Cutting planes from counting electrons and coupling spins: one C–S π bond and two lone pairs of thioformaldehyde

Thioformaldehyde (CH₂S, SMILES C=S). It lies in the yz plane. Bond lengths in Å: C–S 1.60. We keep 6 electrons in 6 localized RHF/cc-pVDZ orbitals, and freeze the other 18. Filled in the mean field: 1 = s(S), 2 = πx(C–S), 3 = py(S). Empty: 4 = πx*(C–S), 5 = outer dxy(S), 6 = outer hybrid(S). Outer orbitals lie beyond the valence shells.

H = Σ h_pq E_pq + ½ Σ (pq|rs)(E_pq E_rs − δ_qr E_ps), where E_pq = a_p†a_q + b_p†b_q, and a and b annihilate up and down electrons. Our bounds are for this finite model, defined by these rounded integrals, with h_pq = h_qp, (pq|rs) = (qp|rs) = (rs|pq) and all others zero. All energies are in millihartree.
h11 = −2808, h22 = −2227, h33 = −2377, h44 = −1896, h55 = −1707, h66 = −1450, h24 = 298, h36 = 362
(11|11) = 564, (11|22) = 367, (11|33) = 461, (11|44) = 346, (11|55) = 489, (11|66) = 434, (22|22) = 408, (22|33) = 364, (22|44) = 405, (22|55) = 401, (22|66) = 331, (33|33) = 467, (33|44) = 337, (33|55) = 471, (33|66) = 412, (44|44) = 452, (44|55) = 364, (44|66) = 316, (55|55) = 529, (55|66) = 412, (66|66) = 392
(12|12) = 44, (13|13) = 90, (14|14) = 46, (15|15) = 47, (16|16) = 46, (23|23) = 17, (24|24) = 118, (25|25) = 50, (26|26) = 6, (34|34) = 11, (35|35) = 80, (36|36) = 70, (45|45) = 34, (46|46) = 5, (56|56) = 20
(11|24) = −108, (11|36) = −122, (22|36) = −42, (33|24) = −69, (33|36) = −86, (44|24) = 56, (44|36) = −38, (55|24) = −95, (55|36) = −91, (66|24) = −55, (66|36) = −78
(12|14) = −44, (12|35) = 51, (12|56) = −18, (13|16) = −50, (13|25) = 54, (13|45) = −47, (14|35) = −50, (14|56) = 19, (15|23) = 25, (15|26) = −6, (15|34) = −22, (15|46) = 10, (16|25) = −25, (16|45) = 24, (23|26) = −1, (23|34) = −12, (23|46) = 4, (24|36) = 38, (25|45) = −39, (26|34) = 3, (26|46) = −4, (34|46) = −4, (35|56) = −24

How far can a lower bound on the energy E of the lowest singlet be raised by linear inequalities that can be derived by hand, with no new matrix conditions? The variational 2-RDM (two-electron reduced density matrix) lower bound, or bootstrap, is a semidefinite program. Its unknowns are the one- and two-body moments (expectation values), and it minimizes ⟨H⟩ under conditions that the true state meets. The moments that it finds, the minimizer, need not be those of any state. They can be taken real, and averaged over spin rotations and the changes of orbitals' signs that leave H unchanged. We start with the sum rules ⟨N⟩ = 6, ⟨E_pq N⟩ = 6⟨E_pq⟩ and ⟨S²⟩ = 0, and with ⟨O†O⟩ ≥ 0 for every O that removes two electrons (the P condition), adds two (Q) or moves one (G). At each step we try several further conditions, and keep the cheapest that gains at least half as much as the best.

For orbital 1, say, α1 = a1†a1, β1 = b1†b1, α1′ = 1 − α1, n1 = E11, m1 = 2 − n1, S1 is its spin, and s1 and d1 project on single and double occupation. A configuration lists the number of electrons in each orbital. The upper bound comes from a trial state, here the lowest singlet eigenvector, at −8964.377. Its main configurations, with their weights rounded down, are 222000 94.2%, 202200 4.2%, 121110 0.38%, 212100 0.25%, 211101 0.20%, 220020 0.19%. Numbers are computed in floating point unless they are called proved. Proved bounds are rounded outwards. Unproved energies and gains can be off by 1 in their last digit, as we round them so that they add up. Working uses the printed numbers, an expectation value given without working uses the unrounded moments, and a 0 may be a small number rounded.

Step 1. P, Q and G give −8972.060, which leaves a gap of 7.683. We show a few of the moments, rounded, in units of 10⁻⁴. We mostly pick ones that differ a lot from the trial state's, or that a test below depends on.
moment | meaning | trial state | minimizer
d5 | outer dxy(S) doubly occupied | 28 | 53
m1n4 | holes in s(S) times electrons in πx*(C–S) | 74 | 178
m1n6 | holes in s(S) times electrons in outer hybrid(S) | 18 | 147
n5n6 | electrons in outer dxy(S) times electrons in outer hybrid(S) | 5 | 130
S1·S5 | spin correlation of s(S) and outer dxy(S) | 11 | 27
S3·S5 | spin correlation of py(S) and outer dxy(S) | −20 | −22
E41E53 | electrons from s(S) to πx*(C–S) and from py(S) to outer dxy(S) | 1034 | 1279
Against the trial state, the minimizer changes the terms of H that move no electrons by +8.79. Among the others, it saves most on moving two electrons from s(S) and py(S) to πx*(C–S) and outer dxy(S) (−3.16), then two electrons from s(S) and πx(C–S) to outer dxy(S) and outer hybrid(S) (−2.92), then two electrons from πx(C–S) and py(S) to πx*(C–S) and outer hybrid(S) (−2.26).
With K = n4 + n5 + n6 electrons excited, ⟨K(K − 1)⟩/⟨K⟩ would be 1 for double excitations alone. It is 1.00 in the trial state and 1.46 in the minimizer, whose excitations come in larger bunches.

To find the numbered tests, we scan thousands of simple inequalities at the minimizer, and pick a few that it breaks, favouring short ones with a large estimated gain. For contrast, we sometimes add one that it meets.

(1) X = β2′ + α4 + β6 − α1′ − α2′ takes integer values, so X(X − 1) ≥ 0.
⟨½X(X − 1)⟩ = ⟨α1′ + α2′ + α1′α2′ − α1′β2′ − α1′α4 − α1′β6 − α2′β2′ − α2′α4 + β2′α4 − α2′β6 + β2′β6 + α4β6⟩ = 62 + 472 + 28 − 33 − 56 − 36 − 446 − 472 + 449 − 26 + 16 + 27 = −15, which is impossible. The trial state gives 16.2. Mixing in 15/31.2 ≈ 48% of the trial state would repair it, so alone it can close at most that much of the gap.

(2) W = S3·S5 − 3 S1·S5 vanishes unless outer dxy(S) has an unpaired electron. If only orbital 3 has one too, W ≥ −¾, and if only 1 has, W ≥ −¾. If both have, W is −½ in the quartet and ½ ± ½√13 in the doublets. So, rounding down, W ≥ −(11/8) s5.
⟨(11/8) s5 + S3·S5 − 3 S1·S5⟩ = (11/8)(25) + (−22) − 3(27) ≈ −69, which is impossible. The trial state gives 9.3.

(3) The spin of outer dxy(S) can't pair fully with πx(C–S), py(S) and πx*(C–S) at once. They have spin j ≤ 3/2, and its product with a spin ½ is at least −(j + 1)/2. So S5·(S2 + S3 + S4) ≥ −(5/4) s5.
⟨(5/4) s5 + S2·S5 + S3·S5 + S4·S5⟩ = (5/4)(25) + (−4) + (−22) + (−20) = −14.75, which is impossible. The trial state gives 13.1. So alone it can close at most 14.75/27.85 ≈ 53% of the gap.

A condition's cost is its number of Lagrange multipliers: one for an equation or inequality, and r(r + 1)/2 for each spin block with r rows, which makes 2034 for P, Q and G. Its gain is the rise in the bound when we add it and solve again.
condition | cost | gain
(1) alone | 1 | 0.166
(2) alone | 1 | 0.730
(3) alone | 1 | 0.341
(2) for every choice of orbitals | 120 | 0.871
We keep (2) alone, and the gap falls to 6.953.

Step 2. The unit is now 10⁻⁵.
moment | meaning | trial state | minimizer
d5 | outer dxy(S) doubly occupied | 280 | 441
d6 | outer hybrid(S) doubly occupied | 184 | 425
m1n6 | holes in s(S) times electrons in outer hybrid(S) | 178 | 1500
n5n6 | electrons in outer dxy(S) times electrons in outer hybrid(S) | 52 | 1214
E61E52 | electrons from s(S) to outer hybrid(S) and from πx(C–S) to outer dxy(S) | 4024 | 9575
⟨K(K − 1)⟩/⟨K⟩ is 1.46, against 1.00 in the trial state.

(4) An orbital that is empty or doubly occupied acts as a spin ½ (Anderson's pseudospin), which adding a pair flips. W = ¼[(n5 − 1)(n6 − 1) + (E56² + E65²)] is a product of the pseudospins of outer dxy(S) and outer hybrid(S). It is ¼ or −¾ if neither is singly occupied, and otherwise 0. So W ≤ ¼(1 − s5).
⟨¼(1 − s5) − W⟩ = ⟨¼ n6 + ½ d5 − ¼ n5n6 − ½ E65²⟩ = ¼(1016) + ½(441) − ¼(1214) − ½(527) = −92.5, which is impossible. The trial state gives 68. So alone it can close at most 92.5/160.5 ≈ 58% of the gap.

(5) Let T = S2 + S4 + S5, the spin of πx(C–S), πx*(C–S) and outer dxy(S), and X = s4 − s2 − s5. If just 4 is singly occupied, X = 1 and a spin is left over, so T² ≥ ¾. Otherwise X ≤ 0. So T² ≥ ¾X.
⟨T² − ¾X⟩ = ⟨(3/2) s2 + (3/2) s5 + 2 S2·S4 + 2 S2·S5 + 2 S4·S5⟩ = (3/2)(518) + (3/2)(426) + 2(−320) + 2(−101) + 2(−249) = 76, so it holds. The trial state gives 321.

(6) W = S3·S6 − 2 S2·S6 vanishes unless outer hybrid(S) has an unpaired electron. If only orbital 3 has one too, W ≥ −¾, and if only 2 has, W ≥ −½. If both have, W is −¼ in the quartet and ¼ ± ½√7 in the doublets. So, rounding down, W ≥ −(9/8) s6.
⟨(9/8) s6 + S3·S6 − 2 S2·S6⟩ = (9/8)(165) + (−152) − 2(129) ≈ −224, which is impossible. The trial state gives 63. So alone it can close at most 224/287 ≈ 78% of the gap.

(7) The spin of s(S) can couple to outer dxy(S) only while that holds one electron, and S1·S5 is −¾ in a singlet and ¼ in a triplet. So S1·S5 ≤ ¼ s5.
⟨¼ s5 − S1·S5⟩ = ¼(426) − 153 = −46.5, which is impossible. The trial state gives 2.9.

A triangle inequality says that the probabilities of an occupation pattern on three spin orbitals and of its opposite have a nonnegative sum.
condition | cost | gain
(4) alone | 1 | 0.295
(6) alone | 1 | 0.091
(7) alone | 1 | 0.182
(3) alone | 1 | 0.000
(1) alone | 1 | 0.005
(4) for every choice of orbitals | 30 | 0.296
(7) for every choice of orbitals | 30 | 0.246
(5) for every choice of orbitals | 60 | 0.000
(6) for every choice of orbitals | 120 | 0.125
all triangle inequalities | 440 | 0.149
The last addition has cut the gain of (3) from 0.341 to 0.000. We keep (4) alone, and the gap falls to 6.658.

Step 3. The unit is now 10⁻⁴.
moment | meaning | trial state | minimizer
d6 | outer hybrid(S) doubly occupied | 18 | 43
m1n6 | holes in s(S) times electrons in outer hybrid(S) | 18 | 142
n5n6 | electrons in outer dxy(S) times electrons in outer hybrid(S) | 5 | 117
S2·S6 | spin correlation of πx(C–S) and outer hybrid(S) | 4 | 9
E61E52 | electrons from s(S) to outer hybrid(S) and from πx(C–S) to outer dxy(S) | 402 | 901
⟨K(K − 1)⟩/⟨K⟩ is 1.50, against 1.00 in the trial state.

(8) The spin of πx(C–S) can couple to outer hybrid(S) only while that holds one electron. So S2·S6 ≤ ¼ s6.
⟨¼ s6 − S2·S6⟩ = ¼(13) − 9 = −5.75, which is impossible. The trial state gives 2.6. So alone it can close at most 5.75/8.35 ≈ 69% of the gap.

(9) W = 2 S3·S6 + S4·S6 vanishes unless outer hybrid(S) has an unpaired electron. If only orbital 3 has one too, W ≥ −3/2, and if only 4 has, W ≥ −¾. If both have, W is ¾ in the quartet and −¾ ± ½√3 in the doublets. So, rounding down, W ≥ −(13/8) s6.
⟨(13/8) s6 + 2 S3·S6 + S4·S6⟩ = (13/8)(13) + 2(−14) + (−9) ≈ −15.9, which is impossible. The trial state gives 8.3. So alone it can close at most 15.9/24.2 ≈ 66% of the gap.

(10) The spin of outer hybrid(S) can't pair fully with py(S) and πx*(C–S) at once. They have spin j ≤ 1. So S6·(S3 + S4) ≥ −s6.
⟨s6 + S3·S6 + S4·S6⟩ = 13 + (−14) + (−9) = −10, which is impossible. The trial state gives 7.1. So alone it can close at most 10/17.1 ≈ 58% of the gap.

condition | cost | gain
(8) alone | 1 | 0.034
(9) alone | 1 | 0.080
(10) alone | 1 | 0.056
(7) alone | 1 | 0.056
(8) for every choice of orbitals | 30 | 0.117
(7) for every choice of orbitals | 30 | 0.117
(10) for every choice of orbitals | 60 | 0.064
(9) for every choice of orbitals | 120 | 0.081
all triangle inequalities | 440 | 0.090
We keep (9) alone, and the gap falls to 6.578.

In one more step we solve with 4 conditions, but the one that we would keep narrows the gap by under 1%. We stop without it.

Erdahl's T1 condition is ⟨O†O + OO†⟩ ≥ 0 for any sum O of products of three annihilators. The three-body terms cancel. T2 is like T1, but for products of a creator followed by two annihilators. T2′ extends T2 by letting each of its two squares add its own single annihilators, on any of the same orbitals, to O.
These three additions cost 3, and close 14% of the gap. Leaving out each addition in turn would lose 0.871, 0.312 and 0.080. For comparison, P, Q and G would leave 1.910 with all of T1 at a cost of 2695, or 0.062 with all of T2′ at a cost of 30201. On top of all of T2′, our inequalities would add next to nothing.

For the conditions that we kept, the Lagrange multipliers write H as a constant plus terms with nonnegative expectation values (a sum-of-squares certificate, too long to print). Rounding them and the trial state, checking in exact arithmetic and rounding the result outwards proves −8970.955 ≤ E ≤ −8964.376.
Evaluating the certificate in the trial state shows where the remaining gap is, rounded so as to add up: 1.357 in P, 1.040 in Q, 3.644 in G, 0.151 in (2), 0.307 in (4) and 0.079 in (9).